Four neutrons in the 0j15/2 shell with a Gaussian force: bounds on the lowest I = 0 level

Four neutrons occupy one j = 15/2 orbit, a finite basis of 16 states. In MeV,
H = −2 n₀ − 1.04 n₂ − 0.44 n₄ − 0.2 n₆ − 0.05 n₈ + 0.07 n₁₀ + 0.21 n₁₂ + 0.34 n₁₄,
where n_J counts the pairs of angular momentum J = 0, 2, …, 14. The pair energies come, scaled and rounded, from an attraction ∝ exp(−r²/μ²) in even partial waves, and a repulsion half as strong in odd ones, with μ = 1 in units of the oscillator length. Bound E, the lowest of the three levels with total spin I = 0.

Bounds are rounded outwards (lower ones down, upper ones up), and the certificate's collected terms down. Gaps and percentages come from the printed numbers.

⟨H⟩ depends only on the mean n_J ≥ 0, so minimizing it under any conditions that every state obeys bounds E from below. There are 4·3/2 = 6 pairs, so E ≥ 6·(−2) = −12. Written as a sum over pairs, I² fixes X = 6 n₂ + 20 n₄ + 42 n₆ + 72 n₈ + 110 n₁₀ + 156 n₁₂ + 210 n₁₄ at I(I + 1) + 4·2·j(j + 1) = 510. These sum rules give −6.3172, at n₀ = 25/7 and n₁₄ = 17/7.

The square of the rank-k multipole operator (k = 2, …, 15) can't be negative. Recoupled into pairs, it is G_k = 4 + 2 Σ R_k(J) n_J ≥ 0, with R_k(J) = −16{15/2 15/2 J; 15/2 15/2 k} (a 6j symbol). With v particles unpaired (the seniority), the quasi-spin Casimir gives n₀ = (4 − v)(14 − v)/32. The levels divide into 1 with v = 0 and 2 with v = 4, so n₀ ≤ 7/4.

Of these 15 inequalities the minimum violates eight. Each step imposes the violated one that raises the bound most. Only the closest runners-up are named, and bounds come from the unrounded minima.
1. G₁₅ ≈ 4 − 2 n₀ − 1.3725 n₂ − 0.5635 n₄ − 0.1342 n₆ − 0.0175 n₈ − 0.0011 n₁₀ − 3×10⁻⁵ n₁₂ − 2×10⁻⁷ n₁₄ is −3.14 there. Imposing G₁₅ ≥ 0 gives E ≥ −3.5356, at n₀ ≈ 1.98, n₈ ≈ 2.42 and n₁₄ ≈ 1.60. In its place, G₃ (which was −4.5) would give −4.1744, G₇ (which was −4.0) would give −4.5658 and n₀ ≤ 7/4 would give −4.6425.
2. Imposing n₀ ≤ 7/4 gives E ≥ −3.4054, at n₀ = 7/4, n₂ ≈ 0.335, n₈ ≈ 2.28 and n₁₄ ≈ 1.64. In its place, G₁₃ (which was −1.2) would give −3.4673, G₅ (which was −2.7) would give −3.5065 and G₁₁ (which was −0.44) would give −3.5186.
3. G₁₃ ≈ 4 − 2 n₀ + 0.4471 n₂ + 0.474 n₄ − 0.7567 n₆ − 0.5047 n₈ − 0.0927 n₁₀ − 0.0054 n₁₂ − 0.0001 n₁₄ is −0.50 there. Imposing G₁₃ ≥ 0 gives E ≥ −3.3953, at n₀ = 7/4, n₂ ≈ 0.350, n₈ ≈ 0.977, n₁₀ ≈ 1.76 and n₁₄ ≈ 1.16. In its place, G₅ (which was −2.4) would give −3.3983.
4. G₅ = 4 − (25194 n₀ + 9386 n₂ − 8758 n₄ − 7462 n₆ + 6738 n₈ + 4914 n₁₀ − 9438 n₁₂ + 11154 n₁₄)/12597 is −2.00 there. Imposing G₅ ≥ 0 gives E ≥ −3.3779, at n₀ = 7/4, n₂ ≈ 0.302, n₆ ≈ 0.628, n₁₀ ≈ 1.67, n₁₂ ≈ 0.896 and n₁₄ ≈ 0.753. In its place, G₁₁ (which was −0.45) would give −3.3779.
Now all 15 hold. For a certificate, subtract the conditions with rounded multipliers, collect terms, and give all 6 pairs the lowest coefficient:
H ≥ H − 0.6083 G₁₅ − 0.4966 (7/4 − n₀) − 0.02129 G₁₃ − 0.0106 G₅ − 0.002726 (X − 510)
≥ −2.03955 − 0.22302 n₀ − 0.22306 n₂ − 0.16923 n₄ − 0.22306 n₆ − 0.21922 n₈ − 0.22307 n₁₀ − 0.22307 n₁₂ − 0.22308 n₁₄
≥ −2.03955 − 6·0.22308 ≥ −3.3781. The unrounded certificate, which isn't printed, proves the stronger −3.3779.
Leaving out one group at a time, the linear program falls to −4.6425 without the odd-rank G_k, and can spare seniority or the even-rank G_k.

Trial states in this sector bound E from above. The one of seniority 0, with n_J ≈ 1.75, 0.18, 0.32, 0.46, 0.61, 0.75, 0.89, 1.04, gives E ≤ −3.3582. One of greatest G₂, with n_J ≈ 0.99, 0.06, 1.73, 1.08, 0.13, 0.01, 0.01, 1.99, gives E ≤ −2.3557. The best I = 0 vector in 86 determinants (20 ms), with n_J ≈ 1.75, 0.19, 0.29, 0.45, 0.60, 0.79, 0.92, 1.00, gives E ≤ −3.3590. The best vector's excess of 0.0191 MeV over −3.3781 comes from the certificate's terms (multiplier times value in the unrounded state), led by 0.05385·0.292 for n₄ (82%), 0.00386·0.604 for n₈ (12%) and 0.6083·0.000676 for G₁₅ (2%).

For O of the form a†a†a† (T1) or a†a†a (T2), the three-body terms of O†O + OO† ≥ 0 cancel, which leaves 40 matrix conditions on the n_J, of size ≤ 8. Step 4 violates 18, above all T2 at rank 7/2. That one implies −72 n₀ + 18 n₂ + 152 n₄ − 8 n₆ + 72 n₈ + 59 n₁₀ + 10 n₁₂ + 2 n₁₄ ≥ 0, where step 4 has −17, and this cut alone gives −3.3760. With all 40, a minimum (uncertified) has n_J ≈ 1.75, 0.21, 0.26, 0.44, 0.59, 0.84, 0.95, 0.96.
conditions | E ≥ | gap | time
sum rules | −6.3172 | 86% | <1 ms
linear program | −3.3779 | 0.55% | 2 ms
+ T1 | −3.3779 | 0.55% | 30 ms
+ T2 | −3.3600 | 0.029% | 50 ms
Gaps to the upper bound are shares of the 3.4575 MeV of binding below 0.0985, the mean energy of all states. So −3.3600 ≤ E ≤ −3.3590 MeV, with the lower bound from the T2 row, whose own certificate isn't printed.

Nearby spins have these numbers of levels, two lower bounds and upper bound.
I | levels | linear program | + T1, T2 | E ≤
0 | 3 | −3.38 | −3.36 | −3.35
2 | 4 | −2.75 | −2.50 | −2.38
3 | 2 | −2.22 | −1.84 | −0.99
4 | 6 | −2.67 | −2.43 | −1.81
5 | 3 | −2.12 | −1.75 | −1.01
6 | 7 | −2.55 | −2.31 | −1.56
7 | 4 | −1.97 | −1.61 | −0.81
8 | 7 | −2.38 | −2.14 | −1.41
The ground state lies at or below −3.35. Run on all 23 possible spins, listed or not, the linear program proves that it has I = 0, the least bound among the rest being −2.75 at I = 2.